The magnetization curve of the spin-1 Heisenberg trimerized chain

Each cell n ∈ ℤ has spins aₙ, bₙ and cₙ of length 1 (ħ = 1), and

H = H₀ − h Sᶻ_total, with H₀ = Σₙ [aₙ·bₙ + bₙ·cₙ + 0.5 cₙ·aₙ₊₁].

Bound M, the ground state's Sᶻ per cell, for h ≥ 0.

Bounds on energies, M and h are rounded outwards (lower ones down, upper ones up). Widths come from the printed bounds.

Let e(h) be the ground-state energy per cell. At h = 1.8, the translates of

K = a₂·b₂ + b₂·c₂ + 0.25 c₁·a₂ + 0.25 c₂·a₃ − 1.5 aᶻ₂ − 0.3 aᶻ₃ − 1.8 bᶻ₂ − 0.25 cᶻ₁ − 1.55 cᶻ₂

add up to H. The lowest sectors of K begin at −4.491 for total Sᶻ = 0 (51 states), −4.639 for 1 (45), −4.724 for 2 (30) and −4.731 for 3 (15). So e(1.8) ≥ −4.731.

Below, L ≤ e comes in the same way from clusters of up to seven spins, with optimized weights. These are separate certificates, which are not printed, and L(1.8) = −4.682 improves on the bound from K. A matrix-product state with ⟨H₀⟩ ≤ ε and magnetization m (both rounded safely) gives e ≤ U = ε − hm, rounded up. Reversing all spins shows that M ≥ 0 for h > 0. A ground state at h is a trial state at h′, so (h′ − h)M ≤ U(h) − L(h′), and the best h′ on each side gives the last column. A cluster certificate proves M = 3 for h > 3.415.

h | ε | m | U | L | proved M
0 | −3.5371 | 0 | −3.5371 | −3.573 | within ±0.20
0.3 | −3.5098 | 0.1008 | −3.54 | −3.597 | 0 to 0.47
0.6 | −3.3735 | 0.4068 | −3.6175 | −3.68 | 0.07 to 0.72
0.9 | −3.1564 | 0.6968 | −3.7835 | −3.832 | 0.34 to 0.97
1.2 | −2.841 | 1 | −4.041 | −4.073 | 0.69 to 1.07
1.5 | −2.841 | 1 | −4.341 | −4.364 | 0.89 to 1.14
1.8 | −2.693 | 1.0828 | −4.642 | −4.682 | 0.94 to 1.40
2.1 | −1.9464 | 1.4676 | −5.0283 | −5.062 | 1.15 to 1.74
2.4 | −1.0133 | 1.8801 | −5.5255 | −5.549 | 1.54 to 2.04
2.7 | −0.7233 | 2 | −6.1233 | −6.136 | 1.91 to 2.08
3 | −0.4462 | 2.0927 | −6.7243 | −6.746 | 1.96 to 2.43
3.3 | 1.1337 | 2.5952 | −7.4304 | −7.451 | 2.28 to 2.90
3.6 | 2.5 | 3 | −8.3 | −8.3 | 3

The trial states stay at m ≈ 1 (1/3 of saturation) from h = 1.2 to 1.5, but with U − L up to 0.032 there, M is held only loosely. The trial state at h = 1.2 has, averaged over n, ⟨aᶻₙ⟩ = 0.598, ⟨bᶻₙ⟩ = −0.196, ⟨cᶻₙ⟩ = 0.598, ⟨aₙ·bₙ⟩ = −1.410, ⟨bₙ·cₙ⟩ = −1.410 and ⟨cₙ·aₙ₊₁⟩ = −0.040.

At h = 1.5, the rows 1.2 and 1.8 give (−4.073 + 4.341)/0.3 ≤ M ≤ (−4.341 + 4.682)/0.3. That interval depends on the cluster (a run of sites in the order a₁, b₁, c₁, a₂, …) as follows. The row c₁…a₃ beats the −4.731 of K on the same cluster, because K has simple weights in place of the optimal ones.

best of up to three clusters of each length, by the sum of both L | L(1.2) | L(1.8) | M(1.5) | width, as a part of saturation | time
a₁…a₂ | −4.197 | −4.791 | 0.48 to 1.50 | 34% | 0.07 s
c₁…a₃ | −4.125 | −4.724 | 0.72 to 1.28 | 19% | 0.1 s
a₁…c₂ | −4.092 | −4.692 | 0.83 to 1.17 | 11% | 0.3 s
first table (up to 7 spins) | −4.073 | −4.682 | 0.89 to 1.14 | 8.3% | 0.6 s

The rounded table can't prove an exactly flat plateau, but it limits how wide one can be. A state of magnetization M has ⟨H₀⟩ ≥ L + hM for every row of the first table. To be a ground state it must lie at or below every trial energy, which is possible only between the fields listed here for chosen values of M.

M | ⟨H₀⟩ ≥ | lowest h | highest h
0 | −3.573 | 0 | (−3.3735 + 3.573)/0.4068 ≤ 0.50
1 | −2.864 | (−2.864 + 3.1564)/(1 − 0.6968) ≥ 0.96 | (−1.9464 + 2.864)/(1.4676 − 1) ≤ 1.97
2 | −0.736 | (−0.736 + 1.0133)/(2 − 1.8801) ≥ 2.31 | (−0.4462 + 0.736)/(2.0927 − 2) ≤ 3.13